A ground-state bootstrap for a spin-½ chain with XX, XZ and Z terms

Each site n ∈ ℤ has a spin ½, with Pauli matrices Xₙ, Yₙ, Zₙ, and

H = Σₙ [XₙXₙ₊₁ − XₙZₙ₊₁ + 0.5 Zₙ].

Without a trial state, bound ⟨XₙXₙ₊₁⟩ and the energy per site, e, in every translation-invariant ground state.

Bounds are rounded outwards (lower ones down, upper ones up). Widths and percentages come from the printed bounds.

A ground state is stationary and no local operator A can lower its energy, so ⟨[H, A]⟩ = 0 and ⟨A†[H, A]⟩ ≥ 0. Here

[H, Xₙ] = 2i(0.5Yₙ − Xₙ₋₁Yₙ),
[H, Yₙ] = 2i(−0.5Xₙ + Xₙ₋₁Xₙ + Xₙ₋₁Zₙ + ZₙXₙ₊₁ − ZₙZₙ₊₁),
[H, Zₙ] = 2i(−Xₙ₋₁Yₙ − YₙXₙ₊₁ + YₙZₙ₊₁).

A semidefinite program over locally translation-invariant density matrices on three spins gives only ⟨XₙXₙ₊₁⟩ ≥ −1. Each line adds one equation, or the real part of one inequality, rescaled and with its strings translated to the origin. It was picked for its gain and brevity, from up to 12 violated ones tried at that step. Its value at the previous optimum and the program's new bound follow. Any last steps that gained almost nothing are left out.
- A = Y₁: ⟨X₁ − 2X₁X₂ − 2X₁Z₂ − 2Z₁X₂ + 2Z₁Z₂⟩ = 0 (was 2.00), and now ⟨XₙXₙ₊₁⟩ ≥ −0.867.
- A = Y₁X₂: ⟨2Z₁ − X₁X₂ + Y₁Y₂ + 2X₁X₂X₃ + 2X₁Z₂X₃⟩ = 0 (was 0.69), and now ⟨XₙXₙ₊₁⟩ ≥ −0.851.
- A = 2X₁ + iY₂ + 2X₁X₂: ⟨17Z₁ + 2X₁X₂ − 28X₁Z₂ − 2Y₁Y₂ + 8Z₁X₂ + 4X₁Y₂Y₃ − 12X₁Z₂X₃ − 4X₁Z₂Z₃⟩ ≤ −8 (was −5.81), and now ⟨XₙXₙ₊₁⟩ ≥ −0.834.

Starting afresh from ⟨XₙXₙ₊₁⟩ ≤ 1:
- A = Y₁ − 2iZ₁X₂: ⟨5Z₁ + 20X₁X₂ − 4X₁Z₂ + 8X₁X₃⟩ ≤ −8 (was 28.00), and now ⟨XₙXₙ₊₁⟩ ≤ 0.065.
- A = Z₁ − 2iY₁Z₂ + 2iZ₁Y₂: ⟨X₁ − 4Z₁ − 16X₁X₂ + 19X₁Z₂ − 2Z₁X₂ + 2Z₁Z₂ + 16X₁X₃ − 4X₁Z₃⟩ ≥ 4 (was −9.98), and now ⟨XₙXₙ₊₁⟩ ≤ 0.010.
- A = Y₁Y₂ + 2Z₁X₂ + 2Z₁Z₂: ⟨3Z₁ + 14X₁X₂ − 6X₁Z₂ − 4Z₁X₂ + 4Z₁Z₂ − 8X₁X₃ + 8X₁Z₃⟩ ≤ 0 (was 3.37), and now ⟨XₙXₙ₊₁⟩ ≤ −0.010.
- A = Y₁: ⟨X₁ − 2X₁X₂ − 2X₁Z₂ − 2Z₁X₂ + 2Z₁Z₂⟩ = 0 (was −0.70), and now ⟨XₙXₙ₊₁⟩ ≤ −0.022.

Starting afresh from e ≤ 1.441:
- A = 2Y₂ + iZ₂ − 2iX₁Z₂: ⟨12X₁ − 8Z₁ − 18X₁X₂ + 17X₁Z₂ − 8X₁X₃ + 8X₁Z₃ + 4X₁X₂X₃ − 4X₁X₂Z₃⟩ ≥ 8 (was −48.50), and now e ≤ 0.218.
- A = Y₁X₂ + Y₁Z₂ − 2Z₁Y₂: ⟨3X₁ + 7Z₁ + 22X₁X₂ − 14X₁Z₂ − 2Z₁X₂ + 2Z₁Z₂ − 16X₁X₃ + 16X₁Z₃⟩ ≤ 0 (was 23.72), and now e ≤ −0.110.
- A = 2X₂ + iX₁Y₂: ⟨2X₁ − 3Z₁ − 2X₁X₂ + 7X₁Z₂⟩ ≥ 4 (was −0.21), and now e ≤ −0.186.

The state may be averaged over complex conjugation and over the Pauli strings that commute with H, which settles many equations. With the remaining ones that fit the window (for single strings A within it), and the inequalities of all A on k adjacent spins, the bounds are as follows. Widths are those of e, relative to the estimate |e| ≈ 1.28401 from the trial state below.

spins | k | equations | ⟨XₙXₙ₊₁⟩ | e | width / |e| | time
3 | 2 | 5 | −0.790 to −0.191 | −1.299 to −0.896 | 31% | 0.1 s
4 | 3 | 22 | −0.765 to −0.367 | −1.299 to −1.054 | 19% | 0.7 s
5 | 3 | 92 | −0.762 to −0.378 | −1.28594 to −1.079 | 16% | 2 s
6 | 3 | 376 | −0.762 to −0.468 | −1.28594 to −1.114 | 13% | 33 s

A matrix-product state of bond dimension 16 has ⟨XₙXₙ₊₁⟩ = −0.7607 and proves e ≤ −1.28401. On five spins:

conditions | ⟨XₙXₙ₊₁⟩
equations only | −0.768 to 0.936
equations, k = 1 | −0.768 to 0.248
equations, k = 2 | −0.764 to −0.291
equations, k = 3 | −0.762 to −0.378
e ≤ −1.28401 only | −0.797 to −0.699
equations, k = 3, e ≤ −1.28401 | −0.762 to −0.750

The interval from commutators, of width 0.384, is 3.9 times wider than the one from the trial energy, of width 0.098. On five spins positivity alone gives e ≥ −1.28684, and commutators raise that to −1.28594, closing about 32% of its gap to −1.28401. Without a trial state, the best bounds are −0.762 ≤ ⟨XₙXₙ₊₁⟩ ≤ −0.468 and −1.28594 ≤ e ≤ −1.114. They come from the first table's row for six spins. The programs' certificates are not printed.